The spectral gap from a supersymmetric partner

(a) On the line let W = 3x³/2 + 3x/2 + 1 and H₋ = −d²/dx² + W² − W′. Bound the gap Δ above its ground state.
(b) As in (a), with W = 3x³/2 + 3x/2 + 3.

Bounds are rounded outwards (lower ones down, upper ones up). Percentages come from the rounded numbers as printed.

(a) With Q = d/dx + W, H₋ = Q†Q annihilates the normalizable exp(−∫W). QQ† has the same spectrum without that zero, so Δ is the lowest level of H = QQ† = −d²/dx² + V, with V = W² + W′. Here V = 9x⁶/4 + 9x⁴/2 + 3x³ + 27x²/4 + 3x + 5/2.

As H = H₋ + 2W′ and
  2W′ − 3 = 9x² ≥ 0
the Bakry–Émery bound is Δ ≥ 3.

For real w(x), integrating ‖ψ′ + wψ‖² by parts gives H = A†A + U, with A = d/dx + w and U = V + w′ − w². As A†A ≥ 0, Δ ≥ inf U, and a number lies under U if the difference can be written with no negative term.

With w = ax, U = 9x⁶/4 + 9x⁴/2 + 3x³ + (27/4 − a²)x² + 3x + a + 5/2, and inf U is largest near a = 2.03. For w = 2x,
  w′ = 2 and w² = 4x²
  U = 9x⁶/4 + 9x⁴/2 + 3x³ + 11x²/4 + 3x + 9/2
  U − 7/2 = 9x⁶/4 + 9x⁴/2 + 3x³ + 11x²/4 + 3x + 1 = (9/4)(x + 2/3)² + (9/2)x²(x + 1/3)² + 9x⁶/4 ≥ 0
so Δ ≥ 7/2 = 3.5.

With w = bx + a, U = 9x⁶/4 + 9x⁴/2 + 3x³ + (27/4 − b²)x² + (3 − 2ab)x − a² + b + 5/2, and inf U is largest near a = 0.616 and b = 2.85. For w = 27x/10 + 3/5,
  w′ = 27/10 and w² = 729x²/100 + 81x/25 + 9/25
  U = 9x⁶/4 + 9x⁴/2 + 3x³ − 27x²/50 − 6x/25 + 121/25
  U − 19/4 = (x + 1/2)²[(9/4)x²(x − 1/2)² + (45/8)(x − 7/30)² + 31/5600] + (507/2240)(x + 3/13)² ≥ 0
so Δ ≥ 19/4 = 4.75.

No orthogonality is needed for an upper bound on the partner. Take ψ = φ = e^(−5(x + 1/6)²/3), so that ψ′/φ = −10x/3 − 5/9. Averaging over the normalized φ², x is Gaussian with mean −1/6 and variance 3/20, so ⟨x⟩ = −1/6, ⟨x²⟩ = 8/45, ⟨x³⟩ = −43/540, ⟨x⁴⟩ = 1511/16200 and ⟨x⁶⟩ = 5869/72900. Then
  kinetic = ⟨100x²/9 + 100x/27 + 25/81⟩ = 160/81 − 50/81 + 25/81 = 5/3
  potential = ⟨9x⁶/4 + 9x⁴/2 + 3x³ + 27x²/4 + 3x + 5/2⟩ = 5869/32400 + 1511/3600 − 43/180 + 6/5 − 1/2 + 5/2 = 7213/2025
and Δ ≤ 5/3 + 7213/2025 = 10588/2025 < 5.23.

So 4.75 ≤ Δ ≤ 5.23, a gap of 9.3% of Δ itself. Numerically (uncertified) Δ ≈ 5.189. On the same scale the lower bounds 3.00, 3.50 and 4.75 miss it by 42%, 33% and 8.5%, and the upper by 0.79%.

(b) Here V = 9x⁶/4 + 9x⁴/2 + 9x³ + 27x²/4 + 9x + 21/2.

As H = H₋ + 2W′ and
  2W′ − 3 = 9x² ≥ 0
the Bakry–Émery bound is Δ ≥ 3.

With w = ax³, U = (9/4 − a²)x⁶ + 9x⁴/2 + 9x³ + (3a + 27/4)x² + 9x + 21/2, and inf U is largest near a = 1.50. For w = 3x³/2,
  w′ = 9x²/2 and w² = 9x⁶/4
  U = 9x⁴/2 + 9x³ + 45x²/4 + 9x + 21/2
  U − 23/3 = 9x⁴/2 + 9x³ + 45x²/4 + 9x + 17/6 = (9/2)(x² + x + 1/4)² + (9/2)(x + 3/4)² + 1/48 ≥ 0
so Δ ≥ 23/3 > 7.66.

With w = bx² + a, U = 9x⁶/4 + (9/2 − b²)x⁴ + 9x³ + (27/4 − 2ab)x² + (2b + 9)x + 21/2 − a², and inf U is largest near a = 1.06 and b = −2.48. For w = 21/20 − 49x²/20,
  w′ = −49x/10 and w² = 2401x⁴/400 − 1029x²/200 + 441/400
  U = 9x⁶/4 − 601x⁴/400 + 9x³ + 2379x²/200 + 41x/10 + 3759/400
  U − 1779/200 = (x + 1)²[(x + 1/4)²[(9/4)(x − 5/4)² + 2723/800] + (x − 33/640)² + 9167/409600] + (9/50)(x + 1/2)² ≥ 0
so Δ ≥ 1779/200 > 8.89.

With w = kx³ + bx + a, U = (9/4 − k²)x⁶ + (9/2 − 2bk)x⁴ + (9 − 2ak)x³ + (−b² + 3k + 27/4)x² + (9 − 2ab)x − a² + b + 21/2, and inf U is largest near a = 1.68, b = 1.96 and k = 1.20. For w = 6x³/5 + 19x/10 + 49/30,
  w′ = 18x²/5 + 19/10 and w² = 36x⁶/25 + 114x⁴/25 + 98x³/25 + 361x²/100 + 931x/150 + 2401/900
  U = 81x⁶/100 − 3x⁴/50 + 127x³/25 + 337x²/50 + 419x/150 + 8759/900
  U − 28/3 = (x + 1)²[(x + 1/3)²[(81/100)(x − 4/3)² + 1994/1025] + (343/1025)(x − 25/294)²] + (1/14)(x + 8/15)² ≥ 0
so Δ ≥ 28/3 > 9.33.

Take ψ = φ = e^(−9(x + 2/3)²/4), so that ψ′/φ = −9x/2 − 3. Averaging over the normalized φ², x is Gaussian with mean −2/3 and variance 1/9, so ⟨x⟩ = −2/3, ⟨x²⟩ = 5/9, ⟨x³⟩ = −14/27, ⟨x⁴⟩ = 43/81 and ⟨x⁶⟩ = 499/729. Then
  kinetic = ⟨81x²/4 + 27x + 9⟩ = 45/4 − 18 + 9 = 9/4
  potential = ⟨9x⁶/4 + 9x⁴/2 + 9x³ + 27x²/4 + 9x + 21/2⟩ = 499/324 + 43/18 − 14/3 + 15/4 − 6 + 21/2 = 1217/162
and Δ ≤ 9/4 + 1217/162 = 3163/324 < 9.77.

So 9.33 ≤ Δ ≤ 9.77, a gap of 4.6% of Δ itself. Numerically (uncertified) Δ ≈ 9.535. On the same scale the lower bounds 3.00, 7.66, 8.89 and 9.33 miss it by 69%, 20%, 6.8% and 2.1%, and the upper by 2.5%.